Ground-state phase diagram of the hard-core lattice gas on the triangular lattice

The infinite triangular lattice consists of the integer points (x, y), with metric R² = x² + xy + y². Each site has an occupation n = 0 or 1, and H = Σ V nᵢnⱼ − Σ μ nᵢ, counting each pair once, with couplings labelled by symmetry class. No two particles may form a pair of class 1, 2 or 3.

class | R² | example | pairs per site
1 | 1 | (0,0) to (1,0) | 3
2 | 3 | (0,0) to (1,1) | 3
3 | 4 | (0,0) to (2,0) | 3
4 | 7 | (0,0) to (2,1) | 6
6 | 12 | (0,0) to (2,2) | 3
7 | 13 | (0,0) to (3,1) | 6

Bound the ground-state energy per site, E₀, for all real V₄, V₆, V₇ and μ.

With spatial averages θ = ⟨n⟩ and P = ⟨nᵢnⱼ⟩, the energy per site is E = −μθ + 6V₄P₄ + 3V₆P₆ + 6V₇P₇. An inequality that holds in every state of a small cluster can be averaged over all the cluster's symmetry images. That makes it a linear constraint on these moments in any configuration, periodic or not. Below, a, b, c, … are the values on a cluster's sites, in order, and brackets give the classes of their pairs.

On the 6-site cluster a (4,−1), b (0,0), c (1,0), d (0,1), e (1,1), f (0,2) [bc, bd, be, bf, cd, ce, cf, de, df, ef excluded; ac, ae in class 4; ad in 6; ab, af in 7], L₁ = ⟨a(1−b)(1−c)(1−d)(1−e)(1−f)⟩ = θ − 2P₄ − P₆ − 2P₇ ≥ 0.
On the 16-site cluster a (1,−1), b (2,−1), c (3,−1), d (0,0), e (1,0), f (2,0), g (3,0), k (−1,1), l (0,1), m (1,1), o (2,1), p (−1,2), r (0,2), s (1,2), t (2,2), u (0,3), add these lines, whose means follow the arrows:
  −(b + d + e + f + l + m + o + r + s) → −9θ
  br + bs + do + ds → 4P₄
  −gp → −P₆
  −(at + au + cp + gk) → −4P₇
Over 80 allowed states the least sum is −1, so L₂ = 1 − 9θ + 4P₄ − P₆ − 4P₇ ≥ 0.
On a (1,−1), b (2,−1), c (3,−1), d (0,0), e (1,0), f (2,0), g (3,0), k (−1,1), l (0,1), m (1,1), o (2,1), p (3,1), r (−1,2), s (0,2), t (1,2), u (2,2), v (−1,3), w (0,3), β (1,3), add:
  −(e + f + l + m + o + s + t) → −7θ
  −(bw + du + gr) → −3P₆
  −(au + aw + bv + bβ + cr + cw + dp + dβ + gk + gv + ku + pr) → −12P₇
Over 153 allowed states the least sum is −1, so L₃ = 1 − 7θ − 3P₆ − 12P₇ ≥ 0.
On the sites of L₃, add:
  −2(a + c + k + p + v + β) − 6(e + f + l + m + o + s + t) → −54θ
  2(ao + as + cl + ct + ep + ev + fk + fβ + kt + lβ + ov + ps) + ag + ar + bk + bp + cd + cu + dv + gβ + kw + pw + rβ + uv → 36P₄
  −6(bw + du + gr) → −18P₆
  −3(au + aw + bv + bβ + cr + cw + dp + dβ + gk + gv + ku + pr) → −36P₇
  2(at + cs + eβ + fv + ko + lp) − 2(br + bu + dg + dw + gw + ru) → 0, in a further class 5, with R² = 9
Over 153 allowed states the least sum is −6, so L₄ = 1 − 9θ + 6P₄ − 3P₆ − 6P₇ ≥ 0.
On the sites of L₃, add:
  −(a + c + k + p + v + β) − 3(e + f + l + m + o + s + t) → −27θ
  ag + ao + ar + as + bk + bp + cd + cl + ct + cu + dv + ep + ev + fk + fβ + gβ + kt + kw + lβ + ov + ps + pw + rβ + uv → 24P₄
  −3(bw + du + gr) → −9P₆
  −2(au + aw + bv + bβ + cr + cw + dp + dβ + gk + gv + ku + pr) → −24P₇
  at + cs + eβ + fv + ko + lp − (br + bu + dg + dw + gw + ru) → 0, in class 5
Over 153 allowed states the least sum is −3, so L₅ = 1 − 9θ + 8P₄ − 3P₆ − 8P₇ ≥ 0.

These, with the obvious P₄ ≥ 0, P₆ ≥ 0 and P₇ ≥ 0, enclose a polytope with 8 vertices. As E is linear, its least value at a vertex bounds E₀ from below.

vertex | k with Lₖ = 0 | θ | P₄ | P₆ | P₇ | E
I | 1 | 0 | 0 | 0 | 0 | 0
II | 1, 2, 3 | 1/7 | 1/14 | 0 | 0 | (3V₄ − μ)/7
III | 1, 2, 3, 4 | 1/8 | 1/24 | 1/24 | 0 | (2V₄ + V₆ − μ)/8
IV | 2, 3, 4, 5 | 1/9 | 1/54 | 0 | 1/54 | (V₄ + V₇ − μ)/9
V | 2, 4, 5 | 1/9 | 0 | 0 | 0 | −μ/9
VI | 1, 3, 4, 5 | 1/10 | 1/60 | 1/30 | 1/60 | (V₄ + V₆ + V₇ − μ)/10
VII | 1, 4, 5 | 1/12 | 0 | 1/12 | 0 | (3V₆ − μ)/12
VIII | 1, 3, 5 | 1/13 | 0 | 0 | 1/26 | (3V₇ − μ)/13

Periodic structures realize these:
I: the empty lattice.
II: particles only where 2x − y ≡ 0 mod 7 (7-site √7×√7 cell).
III: particles only where 2x − y ≡ 0 mod 8 (8-site cell).
IV: particles only where 2x − y ≡ 0 mod 9 (9-site cell).
V: particles only at (0,0), with periods (3,0), (0,3) (9-site 3×3 cell).
VI: particles only where 2x − y ≡ 0 mod 10 (10-site cell).
VII: particles only at (0,0), with periods (2,2), (−2,4) (12-site 2√3×2√3 cell).
VIII: particles only where 3x − y ≡ 0 mod 13 (13-site √13×√13 cell).

As all 8 are realized, the bound is always exact. A realized vertex is a ground state wherever no adjacent vertex (in brackets) is lower, for example:
VI: 6V₄ + V₆ ≥ 4V₇ + μ (III), V₄ + V₇ ≥ 9V₆ + μ (IV), 9V₆ + μ ≥ 6V₄ + 6V₇ (VII), 17V₇ + 3μ ≥ 13V₄ + 13V₆ (VIII).
VII: μ ≥ 3V₆ (I), 6V₄ ≥ 3V₆ + μ (III), 9V₆ + μ ≤ 0 (V), 6V₄ + 6V₇ ≥ 9V₆ + μ (VI), 36V₇ + μ ≥ 39V₆ (VIII).
VIII: μ ≥ 3V₇ (I), 13V₄ ≥ 7V₇ + 2μ (II), 13V₄ ≥ 14V₇ + 4μ (IV), 27V₇ + 4μ ≤ 0 (V), 13V₄ + 13V₆ ≥ 17V₇ + 3μ (VI), 39V₆ ≥ 36V₇ + μ (VII).

The last table starts from the box in which each moment has its own range, and admits the Lₖ by cluster size. It counts the region's vertices and those that a structure realizes. The searches whose results were kept took 0.6 s, with candidate clusters and inequalities already listed.

inequalities | vertices | realized | relative volume
none | 16 | 1 | 822000
up to 6 sites | 5 | 1 | 8560
up to 16 sites | 5 | 3 | 1.23
up to 19 sites | 8 | 8 | 1.00